Weighted clusters for the spin-1/2 Heisenberg model in a field on a bond-depleted square lattice, J = (1, 1, 1), h = 2

Spins 1/2 sit on an infinite square lattice with 1/4 of its bonds removed. Its 2D cell has eight sites (A1, A2, B1, B2, C1, C2, D1, D2), and B1(0,−1) is B1 shifted by (0,−1) cells. Each cell's twelve bonds form three symmetry classes:
class 1, J₁ = 1: A1–B1, A1–B2, A2–B1(0,−1), A2–B2 (making chains)
class 2, J₂ = 1: B1–C1, B1–C2, B2–C1(0,−1), B2–C2 (making chains)
class 3, J₃ = 1: A1–D1, A1–D2, A2–D1(1,−1), A2–D2(1,0) (making chains)
H = Σ J Sᵢ·Sⱼ − h Σ Sᶻᵢ counts each bond once, with h = 2 and ħ = 1. Bound the ground-state energy per site, e.

Bounds are rounded outwards (lower ones down, upper ones up), and the levels in the term-by-term sum down; a tiny safety margin can shift even round values. Unless stated otherwise, gaps and percentages come from the printed numbers.

Let c₁, c₂, c₃ be the means of ⟨S·S⟩ over each class and m(A), m(B), m(C), m(D) those of ⟨Sᶻ⟩ over each letter's sites. Then e = 0.5 c₁ + 0.5 c₂ + 0.5 c₃ − 0.5 m(A) − 0.5 m(B) − 0.5 m(C) − 0.5 m(D). Let each bond take the field 0.5 |J| from an A site, 0.5 |J| from a B site, |J| from a C site and |J| from a D site. One bond splits by its total Sᶻ, with levels −0.75, 0.25, −0.25, 0.75 in class 1; −0.25 ± √0.3125, −0.5, 1 in classes 2 and 3. Term by term, e ≥ −(1/2) × 0.75 − 0.8091 = −1.1841.

Any state bounds e from above. These repeat a unit along the given cell vectors, perhaps with commuting or disjoint gates on top, so that interval arithmetic can evaluate them on the infinite lattice.
optimized unit | repeated by | e ≤
eight unentangled spins | (1,0) (0,1) | −0.7466
eight spins with 12 commuting gates exp(−iθSᶻSᶻ), one a bond, in local axes | (1,0) (0,1) | −0.8011
one 16-site cluster | (1,1) (1,−1) | −0.8015
one 16-site cluster joined by two 4-site and one 3-site gate | (1,1) (1,−1) | −0.8180

For Anderson's cluster bound, spread one cell's total couplings, 4 for c₁, 4 for c₂, 4 for c₃, −4 for m(A), −4 for m(B), −4 for m(C) and −4 for m(D), over the matching terms in a cluster, to make an operator W. Averaged over its symmetry copies, ⟨W⟩ = 8e in the ground state, so e ≥ λ/8 for its lowest eigenvalue λ. The weights can be tuned, and other terms added with weights that cancel over equivalent places, since neither changes that average. These are six of 50 clusters tried with tuned weights, each the best trade-off of bound and simplicity in its size range, except V, picked as a weaker contrast:
I, a class-3 bond with three of its four neighbours and one further site: A1, D1, B1, A2(−1,1), B2, C2
II, a class-3 bond with its four neighbours and two further sites: A1, D1, B1, D2, A2(−1,1), B2, C2, A2(0,1)
III, A1 with its four neighbours and five further sites: A1, B1, B2, C2, D1, D2, A2(−1,0), A2(−1,1), A2, A2(0,1)
IV, a class-1 bond with its six neighbours and four further sites: A1, B1, B2, C2, C1, D1, A2(0,1), D2, B2(0,1), C1(0,−1), A2(−1,1), A2
V, an octagon with four of its nine neighbours: A1, B1, C1, B2(0,1), A1(0,1), D2(0,1), A2(−1,1), D1, B1(−1,0), B2(−1,1), C2, C2(0,1)
VI, A1 with its four neighbours and nine further sites: A1, B1, B2, C2, D1, D2, C1, C1(0,−1), A2(−1,0), A2(−1,1), A2, A2(0,1), B1(0,−1), B2(0,1)

The table has certified lower bounds on e, with the number of free weights in brackets. The gap is from a row's best bound to the best trial state's energy, relative to that energy's magnitude, 0.8180.
cluster | sites | bonds by class | equal weights | tuned weights | added pair terms | added three-site terms | gap | seconds
I | 6 | 2+2+2 | −0.9155 | −0.8731 (5) | −0.8731 (11) | −0.8731 (18) | 6.7% | 0.3
II | 8 | 3+2+3 | −0.9249 | −0.8543 (9) | −0.8523 (25) | −0.8520 (63) | 4.2% | 0.8
III | 10 | 4+2+4 | −0.8931 | −0.8462 (4) | −0.8455 (10) | −0.8454 (12) | 3.3% | 0.9
IV | 12 | 5+5+3 | −0.9180 | −0.8408 (18) | −0.8366 (80) | not run | 2.3% | 18
V | 12 | 4+4+4 | −1.0150 | −0.8768 (6) | −0.8648 (18) | −0.8641 (37) | 5.6% | 4
VI | 14 | 6+6+4 | −0.8861 | −0.8360 (9) | −0.8325 (33) | not run | 1.8% | 22
On VI, tuned weights close 74% of the gap from −0.8861 and added pair terms 5.1%. The 10 sites of III beat the 12 of V by 0.0187.

Number the sites of VI from 1 to 14. Each row's terms share its weight evenly.
for | terms | equal weight | mean in a ground state of that W | tuned weight
c₁ | 1–2, 1–3 | 4/3 | −0.275 | 2.67
c₁ | 2–12, 3–11 | 4/3 | −0.410 | 1.1
c₁ | 11–13, 12–14 | 4/3 | −0.281 | 0.23
c₂ | 2–4, 3–4 | 4/3 | −0.073 | 2.25
c₂ | 2–7, 3–8 | 4/3 | −0.148 | 1.29
c₂ | 7–14, 8–13 | 4/3 | −0.027 | 0.46
c₃ | 1–5, 1–6 | 2 | −0.352 | 2.76
c₃ | 5–10, 6–9 | 2 | 0.143 | 1.24
m(A) | 1 | −0.8 | −0.189 | −2.73
m(A) | 9, 10 | −1.6 | 0.463 | −0.77
m(A) | 11, 12 | −1.6 | 0.151 | −0.5
m(B) | 2, 3 | −2 | 0.130 | −3.63
m(B) | 13, 14 | −2 | 0.302 | −0.37
m(C) | 4 | −4/3 | 0.440 | −2.29
m(C) | 7, 8 | −8/3 | 0.407 | −1.71
m(D) | 5, 6 | −4 | 0.422 | −4
Equal weights let m(A) be −0.189 on site 1 but 0.463 on the equivalent site 9. Tuning gives these two terms the weights −2.7 and −0.39, and both means become 0.113 in a mixture of the tuned W's lowest states. For total Sᶻ = 2, 3, 4, 5, 6, W's lowest levels are −6.6412, −6.6878, −6.6895, −6.6195, −6.3389, and no other sector goes below the least of them. With these rounded weights, interval Cholesky factorization proves W ≥ −6.6895, so e ≥ −0.8362. The table's −0.8360 comes from a separate certificate, with the weights tuned to seven decimals.

That optimum still tells apart operators that the lattice makes equivalent. Added terms equalize the sets (a), (b) and (c) in turn, each the best of up to four tried, using three of the 24 further free weights.
set | added terms | mean just before its turn | weight
(a) | SˣSˣ + SʸSʸ on 2–10, 3–9 | −0.174 | 0.29
(a) | SˣSˣ + SʸSʸ on 9–13, 10–14 | −0.250 | −0.29
(b) | SˣSˣ + SʸSʸ on 1–13, 1–14 | −0.147 | 0.34
(b) | SˣSˣ + SʸSʸ on 2–11, 3–12 | −0.174 | −0.34
(c) | SˣSˣ + SʸSʸ on 1–4 | 0.132 | −0.34
(c) | SˣSˣ + SʸSʸ on 7–12, 8–11 | 0.155 | 0.34
The 16 earlier weights are now 2.78, 1.07, 0.15, 2.15, 1.38, 0.47, 2.83, 1.17, −2.88, −0.71, −0.41, −3.65, −0.35, −2.39, −1.61, −4. With this rounding, W ≥ −6.6720, so e ≥ −0.8340, a gain of 0.0022. With unrounded weights, the three steps bring 49%, 27% and 24% of the gain. The table's −0.8325 comes from a separate certificate, with all 33 free weights tuned to seven decimals.

The best lower bound is the table's entry for VI with added pair terms, whose certificate isn't printed. So −0.8325 ≤ e ≤ −0.8180, which is 0.0714 to 0.0859 below the unentangled state's −0.7466. Diagonalizing 16 sites with periods (1,1) (1,−1) gives an uncertified −0.8292.
uncertified mean | optimum of cluster VI | best trial state | difference × coefficient in e
c₁ | −0.3396 | −0.3225 | 0.0086
c₂ | −0.1116 | −0.1118 | −0.0001
c₃ | −0.1304 | −0.1007 | 0.0149
m(A) | 0.1233 | 0.1350 | −0.0059
m(B) | 0.1376 | 0.1341 | 0.0018
m(C) | 0.4152 | 0.4140 | 0.0006
m(D) | 0.4073 | 0.4180 | −0.0054
The last column adds up to 0.0145, which is cluster VI's gap.

Retuning cluster IV, without added terms, at other values of h gives these bounds, beside some of its uncertified means:
h | e ≥ | m(A) | m(B) | m(C) | m(D)
0.5 | −0.5798 | 0.001 | −0.0001 | 0.15 | 0.15
1 | −0.6338 | 0.02 | 0.03 | 0.26 | 0.26
1.5 | −0.7217 | 0.06 | 0.07 | 0.34 | 0.34
2.5 | −0.9864 | 0.20 | 0.20 | 0.44 | 0.44
3 | −1.1605 | 0.30 | 0.29 | 0.46 | 0.46
4 | −1.6251 | 0.50 | 0.50 | 0.50 | 0.50
Used as a trial state at another h, the original ground state has energy e + (−0.25 m(A) − 0.25 m(B) − 0.25 m(C) − 0.25 m(D))(h − 2), which can't be below that row's bound. Since e ≤ −0.8180, h = 2.5 gives 0.25 m(A) + 0.25 m(B) + 0.25 m(C) + 0.25 m(D) ≤ (−0.9864 + 0.8180)/(−0.5) ≤ 0.337 and h = 1.5 gives 0.25 m(A) + 0.25 m(B) + 0.25 m(C) + 0.25 m(D) ≥ (−0.7217 + 0.8180)/0.5 ≥ 0.192.